Rydberg blockade on a 13-site patch of the kagome lattice, at detuning Δ = 2

13 atoms sit on a triangular grid of spacing 1 (dots are empty):
   .   1   .
 2   3   4   5
   6   .   7
 8   9  10  11
   .  12   .
 .  13   .   .
A radius of 1.3 blockades 19 pairs: 1–3, 1–4, 2–3, 2–6, 3–4, 3–6, 4–5, 4–7, 5–7, 6–8, 6–9, 7–10, 7–11, 8–9, 9–10, 9–12, 10–11, 10–12, 12–13. No such pair may be doubly excited. In units of half the Rabi frequency, H = −Σ σˣᵢ − Δk on the allowed configurations, where k counts excited atoms and Δ = 2. Bound the lowest energy E₀.

Bounds, including those on Hψ/ψ, ⟨k⟩ and the cliques' levels, are rounded outwards (lower ones down, upper ones up). Widths come from the printed bounds.

Keeping the blockade only inside the cliques {1,3,4}, {2}, {5}, {6,8,9}, {7,10,11}, {12,13} enlarges the space, which can only lower the energy. Each clique is then a superatom whose drive grows as √size, with lowest level −(2 + √(4 + 4×3))/2 = −3, −(2 + √(4 + 4×2))/2 > −2.733 and −(2 + √(4 + 4×1))/2 > −2.415, so E₀ ≥ −3×3 − 2.733 − 2×2.415 = −16.563.

Off-diagonal elements are ≤ 0, so E₀ ≥ min Hψ/ψ for any ψ > 0 (Barta). The N(k) configurations with k excitations leave at most F(k) atoms free to be excited. Take ψ = 1.27ᵏ. Then Hψ/ψ (last column) is lowest for an excited set that leaves the most free:
k | N | such a set | its free atoms | F | −k/1.27 − 2k − 1.27F ≥
0 | 1 | {} | {1…13} | 13 | −16.51
1 | 13 | {13} | {1…11} | 11 | −16.76
2 | 59 | {1,2} | {5,7…13} | 8 | −15.74
3 | 115 | {1,2,5} | {8…13} | 6 | −15.99
4 | 99 | {1,2,5,8} | {10,11,12,13} | 4 | −16.23
5 | 35 | {1,2,5,8,11} | {12,13} | 2 | −16.48
6 | 4 | {1,2,5,8,10,13} | {} | 0 | −16.73
So this ψ gives E₀ ≥ −16.76. From above, ψ = 2.3ᵏ weights the rows by N×5.29ᵏ ≈ 1, 68.8, 1651, 17,024, 77,528, 144,993, 87,658. The unrounded weights give ⟨k⟩ ≥ 4.911, so E₀ ≤ −(2 + 2/2.3)⟨k⟩ ≤ −14.09.

Now let ψ be any function of k. Barta gives E₀ ≥ −16.4 if every ratio r(k) = ψ(k+1)/ψ(k) has F(k)r(k) ≤ 16.4 − 2k − k/r(k−1). Rounding each down:
  r(0) = 16.4/13 → 1.261
  r(1) = (16.4 − 2 − 1/1.261)/11 → 1.236
  r(2) = (16.4 − 4 − 2/1.236)/8 → 1.347
  r(3) = (16.4 − 6 − 3/1.347)/6 → 1.362
  r(4) = (16.4 − 8 − 4/1.362)/4 → 1.365
  r(5) = (16.4 − 10 − 5/1.365)/2 → 1.368
and finally 16.4 − 12 − 6/1.368 ≈ 0.014 ≥ 0. This is a tridiagonal eigenproblem with squared off-diagonals (k+1)F(k) = 13, 22, 24, 24, 20, 12. Rayleigh's upper bound replaces F(k) by its mean (k+1)N(k+1)/N(k), giving 13, 2²×59/13 ≈ 18.2, 3²×115/59 ≈ 17.5, 4²×99/115 ≈ 13.8, 5²×35/99 ≈ 8.84, 6²×4/35 ≈ 4.11.

Or each excited atom brings its own factor:
atoms | neighbours | factor | true occupation ≈
13 | 13: {12} | 1.6 | 0.66
1 | 1: {3,4} | 2.05 | 0.84
2, 5 | 2: {3,6} | 2.05 | 0.84
8, 11 | 8: {6,9} | 1.58 | 0.65
12 | 12: {9,10,13} | 1.14 | 0.14
3, 4 | 3: {1,2,4,6} | 0.34 | 0.003
6, 7 | 6: {2,3,8,9} | 0.32 | 0.004
9, 10 | 9: {6,8,10,12} | 1.13 | 0.14
Of the 326 configurations, none is worse than the first of these three:
  none excited, all free: −3×2.05 − 2×0.34 − 2×0.32 − 2×1.58 − 2×1.13 − 1.14 − 1.6 ≥ −15.630
  {1,2,5} excited, {8…13} free: −6 − 3/2.05 − 2×1.58 − 2×1.13 − 1.14 − 1.6 ≥ −15.624
  {1,6,7,12} excited, none free: −8 − 1/2.05 − 2/0.32 − 1/1.14 ≥ −15.615
So E₀ ≥ −15.630, against −16.76 with one factor.

Barta's and Rayleigh's bounds, each optimized separately, with parameters counted after symmetry and widths relative to the 3.1114 that driving provably gains below −12:
  ψ(k), from the two tridiagonal eigenvalues (6 parameters): [−16.3953, −14.1630], 72%
  a factor per excited atom (8 parameters): [−15.6098, −15.0858], 17%
  × a function of k (13 parameters): [−15.3875, −15.0870], 9.7%
  × a factor per free atom (17 parameters): [−15.1955, −15.1097], 2.8%
  × pair factors at distance 2 in the blockade graph (26 parameters): [−15.1843, −15.1098], 2.4%
  eigenvector (all 326 configurations): [−15.1115, −15.1114]

Eigenvectors also give E₀ ≥ −13.9028 at Δ = 1.75 and −16.3614 at 2.25. By concavity in Δ, the ground state's ⟨k⟩ lies between 4(15.1114 − 13.9028) = 4.8344 and 4(16.3614 − 15.1114) = 5.